A Delsarte–Yudin test of an extended cyclic code of length 9 and dimension 5 over GF(3) as a ground state of −r on S¹⁷

N = 243 classical particles lie on the unit sphere in ℝ¹⁸, and r is the chord between two. The energy E sums −r over all 29403 pairs, and E₀ is its minimum. The candidate is the sequences of length 8 over GF(3) that obey the linear recurrence with characteristic polynomial z⁵ + z⁴ + z³ + 2z² + 1, each followed by its sum, with each symbol replaced by a vertex of an equilateral triangle centred at 0 and the whole vector normalized.

Bounds are rounded outwards (lower ones down, upper ones up). Unlike other decimals, differences from a bound (also as percentages) use its printed value, and shares of the slack are rounded so that they add up.

Words that differ in w places have the inner product 1 − (1/6)w. The code is linear, and listing it gives each word's partners as 36 at w = 4, 72 at w = 5, 24 at w = 6, 72 at w = 7, 36 at w = 8, 2 at w = 9.

With t = x·y = 1 − r²/2, a pair has f(t) = −(2 − 2t)^(1/2). The zonal polynomials of S¹⁷ are P₁ = t, P₂ = (18t² − 1)/17, P₃ = (20t³ − 3t)/17, P₄ = (440t⁴ − 120t² + 3)/323, P₅ = (528t⁵ − 220t³ + 15t)/323, … Decimals are calculated from unrounded values, and then rounded.
t | partners n | f | P₂ | P₃ | P₄ | P₅
−1/2 | 2 | −1.7320508 | 7/34 | −1/17 | 1/646 | 7/646
−1/3 | 36 | −1.6329932 | 1/17 | 7/459 | −397/26163 | 79/26163
−1/6 | 72 | −1.5275252 | −1/34 | 11/459 | 1/52326 | −251/52326
0 | 24 | −1.4142136 | −1/17 | 0 | 3/323 | 0
1/6 | 72 | −1.2909944 | −1/34 | −11/459 | 1/52326 | 251/52326
1/3 | 36 | −1.1547005 | 1/17 | −7/459 | −397/26163 | −79/26163
So E/N = ½ Σ n f = −170.34781. The candidate's structure factors S_k = 1 + Σ n P_k are S₁ = 0, S₂ = 0, S₃ = 15/17, S₄ = 44/323, S₅ = 330/323, so it's a 2-design. Any configuration's S_k are sums of squares, and for h = Σ c_k P_k,
2E/N = 243c₀ − h(1) + Σ n (f − h) + Σ_(k≥1) c_k S_k.
A bound needs h ≤ f and c₁, c₂, … ≥ 0.

In an ideal 4-design, the 242 partners would have Σt = −1, Σt² = 25/2, Σt³ = −1, Σt⁴ = 41/40. Radau quadrature puts them at −1 and the roots of 460t² + 22t − 23, that is at −1, −0.2488, 0.201, with weights 0.39, 109.31, 132.3. Let h touch f nearby. The divided differences of f at −1, −1/4, −1/4, 1/5, 1/5 are
order 0: −2, −1.5811388, −1.5811388, −1.2649111, −1.2649111
order 1: 0.55848156, 0.63245553, 0.70272837, 0.79056942
order 2: 0.098631963, 0.15616186, 0.19520232
order 3: 0.047941581, 0.086756589
order 4: 0.03234584
Newton's products expand as
t + 1 = 1 + P₁
(t + 1)(t + 1/4) = 11/36 + (5/4) P₁ + (17/18) P₂
(t + 1)(t + 1/4)² = 7/48 + (57/80) P₁ + (17/12) P₂ + (17/20) P₃
(t + 1)(t + 1/4)²(t − 1/5) = 1/96 + (29/200) P₁ + (2669/5280) P₂ + (221/200) P₃ + (323/440) P₄
So h = −1.4040525 + 0.72062004 P₁ + 0.17742023 P₂ + 0.076492497 P₃ + 0.023744787 P₄. The slack f − h = (t + 1)(t + 1/4)²(t − 1/5)² f⁽⁵⁾(ξ)/120 is nonnegative, like every derivative of f. Hence E₀/N ≥ (243c₀ − h(1))/2 ≈ (243 × (−1.4040525) − (−0.4057749))/2, and
−170.3895 ≤ E₀/N ≤ −170.3478.

These bounds differ by 0.0417, which is 8.7% of the 0.480 saved over random positions. Of the slack, 0.6% comes from t = −1/2, 1.0% from t = −1/3, 1.3% from t = −1/6, 1.6% from t = 0, 0.5% from t = 1/6, 10.2% from t = 1/3, 80.9% from S₃ and 3.9% from S₄.

Lower degrees give −171.5 (degree 1, contacts at −0.004), −170.70 (degree 2, contacts at −1, 0.048) and −170.395 (degree 3, contacts at −0.268, 0.192).